Vibrational levels v = 0 to 3 of ²³Na¹²³Sb

The ³Σ⁻ state of ²³Na¹²³Sb, not rotating and with electron spin ignored, is modelled in cm⁻¹ on the whole line by

H = −0.836 d²/dx² + V, V = 12270y² + 500y⁴ − 100y⁵ + 600y⁶, y = 1 − e⁻ˣ < 1.

Here x = 0.98(r − 2.925) for a bond length r in Å, and the reduced mass 19.367 u gives the kinetic coefficient K = 0.836. V was fitted to B3LYP/def2-TZVPP energies from 2.60 to 3.43 Å (rms error 0.2 cm⁻¹ about its unrounded minimum) and made to keep a single well outside that range; the rounded numbers define H.

Enclose the eigenvalues E₀ < … < E₃. Could a single Morse curve have these 4 levels? All claims are about this model, not about experiment.

Bounds, including derived ones and any figure marked "at least", are rounded outwards (lower ones down, upper ones up). Unless stated otherwise, widths and differences come from the printed numbers.

A lower bound on E₃ from a trial function needs one on E₄ first. The Morse curve M = 12300y² − 1 lies under V, since V − M ≈ 1 − 30y² + 500y⁴ − 100y⁵ + 600y⁶ is never negative for y ≤ 1 (Sturm's theorem). Its levels, 202.8083(v + ½) − 0.836(v + ½)² − 1, are lower bounds by the min–max principle: E₀ ≥ 100.1, E₁ ≥ 301.3, E₂ ≥ 500.7, E₃ ≥ 698.5 and E₄ ≥ 894.7.

As trial functions take φ_v = exp(−(120.799 − v)x − 121.3e⁻ˣ) L_v^(241.598 − 2v)(242.6e⁻ˣ), with L a Laguerre polynomial. They are the eigenfunctions of a Morse curve close to 12301(y − 8.24×10⁻⁶)², and their mean energies ε and variances σ² are rational. Kato's inequalities, ε − σ²/(β − ε) ≤ E_v ≤ ε + σ²/(ε − α) for E_(v−1) ≤ α < ε < β ≤ E_(v+1), pass each level's best bound so far to its neighbour. Going down, the first step is 699.386417 − 0.1209/(894.7 − 699.386417) for E₃. Going up from E₀ ≤ 101.09757, the first step is 302.091294 + 0.01945/200.993724 for E₁.

v | ε | σ² | lower | upper
0 | 101.097564 | 0.01284 | 101.09750 | 101.09757
1 | 302.091294 | 0.01945 | 302.09119 | 302.09140
2 | 501.519859 | 0.04589 | 501.51962 | 501.52009
3 | 699.386417 | 0.1209 | 699.38579 | 699.38703

Lehmann's method uses all functions at once: if (H − λ)(H − 894.7) is negative on a j-dimensional space, at least j levels lie between λ and 894.7, and as at most 4 lie below that, E_(4−j) > λ. Take exp(−(117.799 + k)x − 121.3e⁻ˣ) for k = 0, …, N − 1, which span φ₀ to φ₃ at N = 4. With Ritz values from above, the widths, in parts per million of the fundamental (201.0 cm⁻¹), are as follows. The first row is the table above, and the others are taken before rounding. Only the first row's time includes optimizing the exponents.

functions | E₀ | E₁ | E₂ | E₃ | time
one each | 0.35 | 1.0 | 2.3 | 6.2 | 500 ms
N = 4 | 0.012 | 0.099 | 0.45 | 2.9 | 6 ms
N = 8 | <0.001 | <0.001 | <0.001 | 0.036 | 10 ms
N = 12 | <0.001 | <0.001 | <0.001 | <0.001 | 10 ms

Combining the same 4 functions divides the width by 29 for E₀, and by 2.1 for E₃. To these digits no ε falls below its level, though only that of φ₀ is an upper bound in general. The best of these enclosures for ²³Na¹²³Sb, rounded outwards, are:

v | E_v | E_v − 2E_(v−1) + E_(v−2)
0 | [101.09753, 101.09754] | –
1 | [302.09125, 302.09126] | –
2 | [501.51984, 501.51985] | [−1.56515, −1.56511]
3 | [699.38627, 699.38628] | [−1.56218, −1.56214]

A Morse spectrum has equal second differences, so these levels are not one. Extrapolating it from the lowest three gives 3E₂ − 3E₁ + E₀ for v = 3. That lies in [699.38327, 699.38334], and is too low by at least 0.0029 cm⁻¹.

Gaps and ratios use the printed bounds unless stated. Intermediate decimals and uncertified values are each rounded from full precision.